# Ruling out fractional charges with products of consecutive integers: 8 electrons in 7 orbitals of the cyanate ion

The cyanate ion (CNO⁻, SMILES N#C[O-]). It lies along z. Bond lengths in Å: N–C 1.17; C–O 1.21. We keep 8 electrons in 7 atom-centred combinations of RHF/6-31G* orbitals, and freeze the other 14. They are 1 = sp(C→O), 2 = sp(O→C), 3 = sp(O), 4 = px(N), 5 = px(C), 6 = py(N), 7 = py(C). Only h_pp and the Coulomb integrals (pp|qq) are kept, with the mean field of the other repulsion integrals included in h.

H = Σ h_pq E_pq + ½ Σ (pq|rs) (E_pq E_rs − δ_qr E_ps), where E_pq = a†_p↑ a_q↑ + a†_p↓ a_q↓. It is defined by these rounded integrals, in millihartree, with h_pq = h_qp and (pq|rs) = (qp|rs) = (rs|pq). Any others are zero.
h11 = −3388, h22 = −4061, h33 = −3704, h44 = −2687, h55 = −3033, h66 = −2687, h77 = −3033
(11|11) = 808, (11|22) = 623, (11|33) = 414, (11|44) = 330, (11|55) = 613, (11|66) = 330, (11|77) = 613, (22|22) = 1142, (22|33) = 701, (22|44) = 264, (22|55) = 472, (22|66) = 264, (22|77) = 472, (33|33) = 862, (33|44) = 216, (33|55) = 362, (33|66) = 216, (33|77) = 362, (44|44) = 694, (44|55) = 377, (44|66) = 624, (44|77) = 366, (55|55) = 615, (55|66) = 366, (55|77) = 554, (66|66) = 694, (66|77) = 377, (77|77) = 615

Proved bounds with decimals are rounded down, and the gaps between bounds come from the printed numbers. Means, estimates and other approximate numbers below are rounded one at a time, so a list of them can miss its exact total in the last digit, and one that shows as zero may just be small. The bounds and gains that are used to compare choices come from unrounded coefficients, so a proof with rounded ones can differ from them. Choices that are combined are tuned again together, so their gains do not simply add.

With no hopping, H depends only on the occupations n_p, which are 0, 1 or 2 and add up to 8:
H = Σ h_pp n_p + ½ Σ (pp|pp) n_p (n_p − 1) + Σ_{p<q} (pp|qq) n_p n_q.
Its lowest value E belongs to the best way of assigning whole electrons to the atoms' orbitals. Finding that is hard in general, and a lower bound that is to stay tight as a real molecule's bonds are pulled apart has to solve a problem of this type. The aim is to prove which assignment is best without listing them all.

## Letting the occupations be any real numbers

Eliminate n7 with the total, and complete the square in each of the others. The weights are all positive, and the constant that is left gives E ≥ −14524.3. All the squares vanish when every orbital has the same potential, as in electronegativity equalization, which happens at
n ≈ (1.28, 1.08, 2.60, 1.31, 0.21, 1.31, 0.21).

## A good assignment

Rounding these so as to keep their total gives the occupations 1122020, with the energy −13902. Now try moving one electron at a time.
From 1122020, the best moves change the energy by −420 for 4 → 1, −396 for 4 → 5, −420 for 6 → 1 and −396 for 6 → 7. Take 4 → 1.
From 2121020, the best moves change the energy by 37 for 1 → 2, 24 for 1 → 5, 35 for 1 → 7 and 0 for 6 → 4. None of them lowers it, so E ≤ −14322.

## Using that they are integers

Any sum q of occupations, with signs, is an integer, so (q − k)(q − k − 1) ≥ 0 for every integer k. Products of any two of the n_p and 2 − n_p are nonnegative too. We may subtract positive multiples of these from H, so long as its quadratic part stays positive, and complete the squares again. A product can help only if it is negative where the bound is now reached. And if the proof is to be exact, the product must be zero for the best assignment.

So in each round we use the unrounded occupations to evaluate (q − k)(q − k − 1) for every short sum q, with the k that makes it lowest, and every product of two of the n_p and 2 − n_p. Each table below has up to ten of the negative ones, picked to favour those that are short, strongly negative, and zero for our assignment. Rounding their tuned multiples can make the quadratic part negative, so we try five choices of safety margin and number of decimals, and keep the first whose bound rounds up to the highest integer.

## Round 1

With sums of up to four occupations, there are 560 products to choose from.

| product | its value there | gain, if it alone is added (computed) |
| --- | --- | --- |
| (2 − n3)(2 − n5) | −1.08 | 81 |
| (n1 − 1)(n1 − 2) | −0.20 | 5 |
| (n3 − 2)(n3 − 3) | −0.24 | 35 |
| (n4 − 1)(n4 − 2) | −0.21 | 6 |
| (n6 − 1)(n6 − 2) | −0.21 | 6 |
| n3 (2 − n3) | −1.57 | 81 |
| n5 (n5 − 1) | −0.17 | 2 |
| n7 (n7 − 1) | −0.17 | 2 |
| (n1 + n5 − 1)(n1 + n5 − 2) | −0.25 | 11 |
| (n1 + n7 − 1)(n1 + n7 − 2) | −0.25 | 11 |

Each of these is zero for 2121020.

Tuning all the multiples together, and leaving out those that add little, subtract
45.7(n4 − 1)(n4 − 2) + 137.9 n3 (2 − n3) + 39.9 n5 (n5 − 1)
Completing the squares exactly then gives E ≥ −14426.8.

## Round 2

With the best multiples the quadratic part becomes flat in some directions, so the bound is now reached on a whole line or plane, and what matters is a product's mean over a distribution there. The distribution that the products so far can't rule out has means and variances of about
(1.17, 1.46, 2.00, 1.06, 0.23, 1.59, 0.49) and (0.02, 0.00, 0.00, 0.06, 0.17, 0.03, 0.04).

| product | its mean there | gain, if it alone is added (computed) |
| --- | --- | --- |
| (n1 − 1)(n1 − 2) | −0.12 | 1 |
| (n2 − 1)(n2 − 2) | −0.25 | 61 |
| (n6 − 1)(n6 − 2) | −0.21 | 4 |
| n7 (n7 − 1) | −0.21 | 3 |
| (n1 + n2 − 2)(n1 + n2 − 3) | −0.22 | 9 |
| (n2 + n3 − 3)(n2 + n3 − 4) | −0.25 | 69 |
| (n2 − n3 + 1)(n2 − n3) | −0.25 | 23 |
| (n3 + n6 − 3)(n3 + n6 − 4) | −0.22 | 4 |
| (n4 + n6 − 2)(n4 + n6 − 3) | −0.22 | 24 |
| (n4 − n7)(n4 − n7 − 1) | −0.24 | 2 |

Each of these is zero for 2121020.

Tuning all the multiples together, and leaving out those that add little, subtract in all
33.9(n4 − 1)(n4 − 2) + 89.6 n3 (2 − n3) + 63(n2 − 1)(n2 − 2) + 34(n6 − 1)(n6 − 2) + 68.5(n1 + n2 − 2)(n1 + n2 − 3) + 251.4(n2 + n3 − 3)(n2 + n3 − 4) + 103.7(n4 + n6 − 2)(n4 + n6 − 3)
Completing the squares exactly then gives E ≥ −14322.7.

## Result

Every assignment has an integer energy, so the bound can be rounded up. That proves that E = −14322 exactly for this Hamiltonian, and that no assignment is better than 2121020. Letting the occupations be any real numbers made the first bound too low by about 202 millihartree.

# The same method for H₇⁻ on a triangular lattice with spacing 1.30 Å

H₇⁻, on the sites (0,4), (1,1), (1,2), (1,3), (2,0), (2,1), (3,0) of a triangular lattice (axes at 60°) with spacing 1.30 Å. We keep all 8 electrons, in 7 atom-centred combinations of RHF/STO-6G orbitals. They are 1 = s(H1), 2 = s(H2), 3 = s(H3), 4 = s(H4), 5 = s(H5), 6 = s(H6), 7 = s(H7). Only h_pp and the Coulomb integrals (pp|qq) are kept, with the mean field of the other repulsion integrals included in h.

H = Σ h_pq E_pq + ½ Σ (pq|rs) (E_pq E_rs − δ_qr E_ps), where E_pq = a†_p↑ a_q↑ + a†_p↓ a_q↓. It is defined by these rounded integrals, in units of 10 millihartree, with h_pq = h_qp and (pq|rs) = (qp|rs) = (rs|pq). Any others are zero.
h11 = −160, h22 = −215, h33 = −225, h44 = −195, h55 = −206, h66 = −233, h77 = −189
(11|11) = 80, (11|22) = 15, (11|33) = 23, (11|44) = 38, (11|55) = 12, (11|66) = 15, (11|77) = 11, (22|22) = 85, (22|33) = 38, (22|44) = 20, (22|55) = 38, (22|66) = 37, (22|77) = 22, (33|33) = 86, (33|44) = 39, (33|55) = 23, (33|66) = 39, (33|77) = 20, (44|44) = 84, (44|55) = 15, (44|66) = 24, (44|77) = 15, (55|55) = 85, (55|66) = 37, (55|77) = 37, (66|66) = 87, (66|77) = 38, (77|77) = 83

With no hopping, H depends only on the occupations n_p, which are 0, 1 or 2 and add up to 8:
H = Σ h_pp n_p + ½ Σ (pp|pp) n_p (n_p − 1) + Σ_{p<q} (pp|qq) n_p n_q.
Its lowest value E belongs to the best way of assigning whole electrons to the atoms' orbitals.

## Letting the occupations be any real numbers

Eliminate n7 with the total, and complete the square in each of the others. The weights are all positive, and the constant that is left gives E ≥ −853.76. All the squares vanish when every orbital has the same potential, as in electronegativity equalization, which happens at
n ≈ (1.30, 1.16, 1.06, 1.12, 1.11, 1.01, 1.25).

## A good assignment

Rounding these so as to keep their total gives the occupations 2111111, with the energy −833. Now try moving one electron at a time.
From 2111111, the best moves change the energy by 6 for 1 → 2, 6 for 1 → 4, 7 for 1 → 5 and 3 for 1 → 7. None of them lowers it, so E ≤ −833.

## Round 1

With sums of up to four occupations, there are 560 products to choose from.

| product | its value there | gain, if it alone is added (computed) |
| --- | --- | --- |
| (n1 − 1)(n1 − 2) | −0.21 | 3.1 |
| (n2 − 1)(n2 − 2) | −0.14 | 0.8 |
| (n7 − 1)(n7 − 2) | −0.19 | 2.0 |
| (n1 + n2 − 2)(n1 + n2 − 3) | −0.25 | 3.8 |
| (n1 + n4 − 2)(n1 + n4 − 3) | −0.24 | 5.2 |
| (n1 + n5 − 2)(n1 + n5 − 3) | −0.24 | 2.9 |
| (n1 + n7 − 2)(n1 + n7 − 3) | −0.25 | 3.9 |
| (n2 + n7 − 2)(n2 + n7 − 3) | −0.24 | 2.7 |
| (n4 + n7 − 2)(n4 + n7 − 3) | −0.23 | 2.2 |
| (n5 + n7 − 2)(n5 + n7 − 3) | −0.23 | 3.1 |

Each of these is zero for 2111111.

Tuning all the multiples together, and leaving out those that add little, subtract
10.6(n2 − 1)(n2 − 2) + 7(n1 + n2 − 2)(n1 + n2 − 3) + 19.3(n1 + n4 − 2)(n1 + n4 − 3) + 10.7(n1 + n5 − 2)(n1 + n5 − 3) + 10.8(n1 + n7 − 2)(n1 + n7 − 3) + 9.3(n4 + n7 − 2)(n4 + n7 − 3) + 13.9(n5 + n7 − 2)(n5 + n7 − 3)
Completing the squares exactly then gives E ≥ −836.89.

## Round 2

With the best multiples the quadratic part becomes flat in some directions, so the bound is now reached on a whole line or plane, and what matters is a product's mean over a distribution there. The distribution that the products so far can't rule out has means and variances of about
(1.00, 1.10, 1.38, 1.00, 1.16, 1.30, 1.06) and (0.03, 0.09, 0.00, 0.02, 0.06, 0.02, 0.04).

| product | its mean there | gain, if it alone is added (computed) |
| --- | --- | --- |
| (n3 − 1)(n3 − 2) | −0.24 | 1.6 |
| (n6 − 1)(n6 − 2) | −0.19 | 0.8 |
| (n1 + n3 − 2)(n1 + n3 − 3) | −0.21 | 1.3 |
| (n2 + n5 − 2)(n2 + n5 − 3) | −0.19 | 0.9 |
| (n3 + n4 − 2)(n3 + n4 − 3) | −0.22 | 0.8 |
| (n3 + n6 − 2)(n3 + n6 − 3) | −0.20 | 0.9 |
| (n3 + n7 − 2)(n3 + n7 − 3) | −0.20 | 0.7 |
| (n3 − n4)(n3 − n4 − 1) | −0.22 | 0.4 |
| (n5 + n6 − 2)(n5 + n6 − 3) | −0.23 | 0.9 |
| (n6 + n7 − 2)(n6 + n7 − 3) | −0.22 | 1.6 |

Each of these is zero for 2111111.

Tuning all the multiples together, and leaving out those that add little, subtract in all
4.5(n2 − 1)(n2 − 2) + 23.7(n1 + n4 − 2)(n1 + n4 − 3) + 8.3(n1 + n5 − 2)(n1 + n5 − 3) + 11.2(n1 + n7 − 2)(n1 + n7 − 3) + 5.1(n4 + n7 − 2)(n4 + n7 − 3) + 14.8(n5 + n7 − 2)(n5 + n7 − 3) + 5.8(n1 + n3 − 2)(n1 + n3 − 3) + 7.9(n2 + n5 − 2)(n2 + n5 − 3) + 7.4(n3 + n4 − 2)(n3 + n4 − 3) + 9.6(n6 + n7 − 2)(n6 + n7 − 3)
Completing the squares exactly then gives E ≥ −833.06.

## Result

Every assignment has an integer energy, so the bound can be rounded up. That proves that E = −833 exactly for this Hamiltonian, and that no assignment is better than 2111111. Letting the occupations be any real numbers made the first bound too low by about 208 millihartree.

# The same method for H₇⁻ on a triangular lattice with spacing 2.40 Å

H₇⁻, on the sites (0,4), (1,1), (1,2), (1,3), (2,0), (2,1), (3,0) of a triangular lattice (axes at 60°) with spacing 2.40 Å. We keep all 8 electrons, in 7 atom-centred combinations of RHF/STO-6G orbitals. They are 1 = s(H1), 2 = s(H2), 3 = s(H3), 4 = s(H4), 5 = s(H5), 6 = s(H6), 7 = s(H7). Only h_pp and the Coulomb integrals (pp|qq) are kept, with the mean field of the other repulsion integrals included in h.

H = Σ h_pq E_pq + ½ Σ (pq|rs) (E_pq E_rs − δ_qr E_ps), where E_pq = a†_p↑ a_q↑ + a†_p↓ a_q↓. It is defined by these rounded integrals, in units of 10 millihartree, with h_pq = h_qp and (pq|rs) = (qp|rs) = (rs|pq). Any others are zero.
h11 = −111, h22 = −145, h33 = −150, h44 = −132, h55 = −141, h66 = −156, h77 = −130
(11|11) = 78, (11|22) = 8, (11|33) = 13, (11|44) = 22, (11|55) = 6, (11|66) = 8, (11|77) = 6, (22|22) = 78, (22|33) = 22, (22|44) = 11, (22|55) = 22, (22|66) = 22, (22|77) = 13, (33|33) = 78, (33|44) = 22, (33|55) = 13, (33|66) = 22, (33|77) = 11, (44|44) = 78, (44|55) = 8, (44|66) = 13, (44|77) = 8, (55|55) = 78, (55|66) = 22, (55|77) = 22, (66|66) = 78, (66|77) = 22, (77|77) = 78

With no hopping, H depends only on the occupations n_p, which are 0, 1 or 2 and add up to 8:
H = Σ h_pp n_p + ½ Σ (pp|pp) n_p (n_p − 1) + Σ_{p<q} (pp|qq) n_p n_q.
Its lowest value E belongs to the best way of assigning whole electrons to the atoms' orbitals.

## Letting the occupations be any real numbers

Eliminate n7 with the total, and complete the square in each of the others. The weights are all positive, and the constant that is left gives E ≥ −645.85. All the squares vanish when every orbital has the same potential, as in electronegativity equalization, which happens at
n ≈ (1.20, 1.13, 1.11, 1.16, 1.15, 1.09, 1.17).

## A good assignment

Rounding these so as to keep their total gives the occupations 2111111, with the energy −619. Now try moving one electron at a time.
From 2111111, the best moves change the energy by 1 for 1 → 2, 0 for 1 → 4, 0 for 1 → 5 and 0 for 1 → 7. None of them lowers it, so E ≤ −619.

## Round 1

With sums of up to four occupations, there are 560 products to choose from.

| product | its value there | gain, if it alone is added (computed) |
| --- | --- | --- |
| (n1 − 1)(n1 − 2) | −0.16 | 1.6 |
| (n2 − 1)(n2 − 2) | −0.11 | 0.5 |
| (n4 − 1)(n4 − 2) | −0.13 | 0.9 |
| (n5 − 1)(n5 − 2) | −0.13 | 0.8 |
| (n7 − 1)(n7 − 2) | −0.14 | 1.1 |
| (n1 + n2 − 2)(n1 + n2 − 3) | −0.22 | 2.2 |
| (n1 + n4 − 2)(n1 + n4 − 3) | −0.23 | 3.7 |
| (n1 + n5 − 2)(n1 + n5 − 3) | −0.23 | 2.5 |
| (n1 + n7 − 2)(n1 + n7 − 3) | −0.23 | 3.0 |
| (n4 + n7 − 2)(n4 + n7 − 3) | −0.22 | 2.2 |

Each of these is zero for 2111111.

Tuning all the multiples together, and leaving out those that add little, subtract
31(n1 − 1)(n1 − 2) + 22(n2 − 1)(n2 − 2) + 24(n4 − 1)(n4 − 2) + 26(n5 − 1)(n5 − 2) + 27(n7 − 1)(n7 − 2)
Completing the squares exactly then gives E ≥ −633.19.

## Round 2

With the best multiples the quadratic part becomes flat in some directions, so the bound is now reached on a whole line or plane, and what matters is a product's mean over a distribution there. The distribution that the products so far can't rule out has means and variances of about
(1.10, 1.01, 1.38, 1.07, 1.03, 1.39, 1.03) and (0.09, 0.01, 0.00, 0.07, 0.03, 0.00, 0.03).

| product | its mean there | gain, if it alone is added (computed) |
| --- | --- | --- |
| (n3 − 1)(n3 − 2) | −0.23 | 4.0 |
| (n6 − 1)(n6 − 2) | −0.24 | 4.0 |
| (n2 + n3 − 2)(n2 + n3 − 3) | −0.23 | 2.2 |
| (n2 + n6 − 2)(n2 + n6 − 3) | −0.23 | 2.0 |
| (n2 − n6 + 1)(n2 − n6) | −0.22 | 0.8 |
| (n3 + n4 − 2)(n3 + n4 − 3) | −0.19 | 1.2 |
| (n3 + n5 − 2)(n3 + n5 − 3) | −0.20 | 0.8 |
| (n3 + n7 − 2)(n3 + n7 − 3) | −0.22 | 1.1 |
| (n5 + n6 − 2)(n5 + n6 − 3) | −0.21 | 1.0 |
| (n6 + n7 − 2)(n6 + n7 − 3) | −0.22 | 1.5 |

Each of these is zero for 2111111.

Tuning all the multiples together, and leaving out those that add little, subtract in all
28.8(n1 − 1)(n1 − 2) + 22.7(n2 − 1)(n2 − 2) + 25.6(n4 − 1)(n4 − 2) + 25.5(n5 − 1)(n5 − 2) + 27.1(n7 − 1)(n7 − 2) + 21.6(n3 − 1)(n3 − 2) + 22.9(n6 − 1)(n6 − 2) + 2.7(n2 + n3 − 2)(n2 + n3 − 3)
Completing the squares exactly then gives E ≥ −623.90.

## Round 3

With the best multiples the quadratic part becomes flat in some directions, so the bound is now reached on a whole line or plane, and what matters is a product's mean over a distribution there. The distribution that the products so far can't rule out has means and variances of about
(1.15, 1.10, 1.04, 1.26, 1.20, 1.05, 1.19) and (0.13, 0.09, 0.04, 0.19, 0.16, 0.05, 0.15).

| product | its mean there | gain, if it alone is added (computed) |
| --- | --- | --- |
| (n1 + n4 − 2)(n1 + n4 − 3) | −0.23 | 1.1 |
| (n2 + n5 − 2)(n2 + n5 − 3) | −0.20 | 0.5 |
| (n3 + n4 − 2)(n3 + n4 − 3) | −0.15 | 0.1 |
| (n5 + n7 − 2)(n5 + n7 − 3) | −0.24 | 0.8 |
| (n6 + n7 − 2)(n6 + n7 − 3) | −0.15 | 0.2 |
| (n1 + n3 + n4 − 3)(n1 + n3 + n4 − 4) | −0.24 | 1.7 |
| (n1 + n4 − n6 − 1)(n1 + n4 − n6 − 2) | −0.21 | 0.3 |
| (n2 + n3 + n5 − 3)(n2 + n3 + n5 − 4) | −0.19 | 0.3 |
| (n3 + n5 + n7 − 3)(n3 + n5 + n7 − 4) | −0.21 | 0.3 |
| (n5 + n6 + n7 − 3)(n5 + n6 + n7 − 4) | −0.19 | 0.7 |

Each of these is zero for 2111111.

Tuning all the multiples together, and leaving out those that add little, subtract in all
29.1(n1 − 1)(n1 − 2) + 23.5(n2 − 1)(n2 − 2) + 23.7(n4 − 1)(n4 − 2) + 23.8(n5 − 1)(n5 − 2) + 27.3(n7 − 1)(n7 − 2) + 22.6(n3 − 1)(n3 − 2) + 22.3(n6 − 1)(n6 − 2) + 5.9(n1 + n4 − 2)(n1 + n4 − 3) + 3.4(n2 + n5 − 2)(n2 + n5 − 3) + 2.4(n3 + n4 − 2)(n3 + n4 − 3) + 1.5(n5 + n7 − 2)(n5 + n7 − 3) + 0.7(n6 + n7 − 2)(n6 + n7 − 3) + 3.4(n1 + n3 + n4 − 3)(n1 + n3 + n4 − 4) + 4(n5 + n6 + n7 − 3)(n5 + n6 + n7 − 4)
Completing the squares exactly then gives E ≥ −619.84.

## Result

Every assignment has an integer energy, so the bound can be rounded up. That proves that E = −619 exactly for this Hamiltonian, and that no assignment is better than 2111111. Letting the occupations be any real numbers made the first bound too low by about 269 millihartree.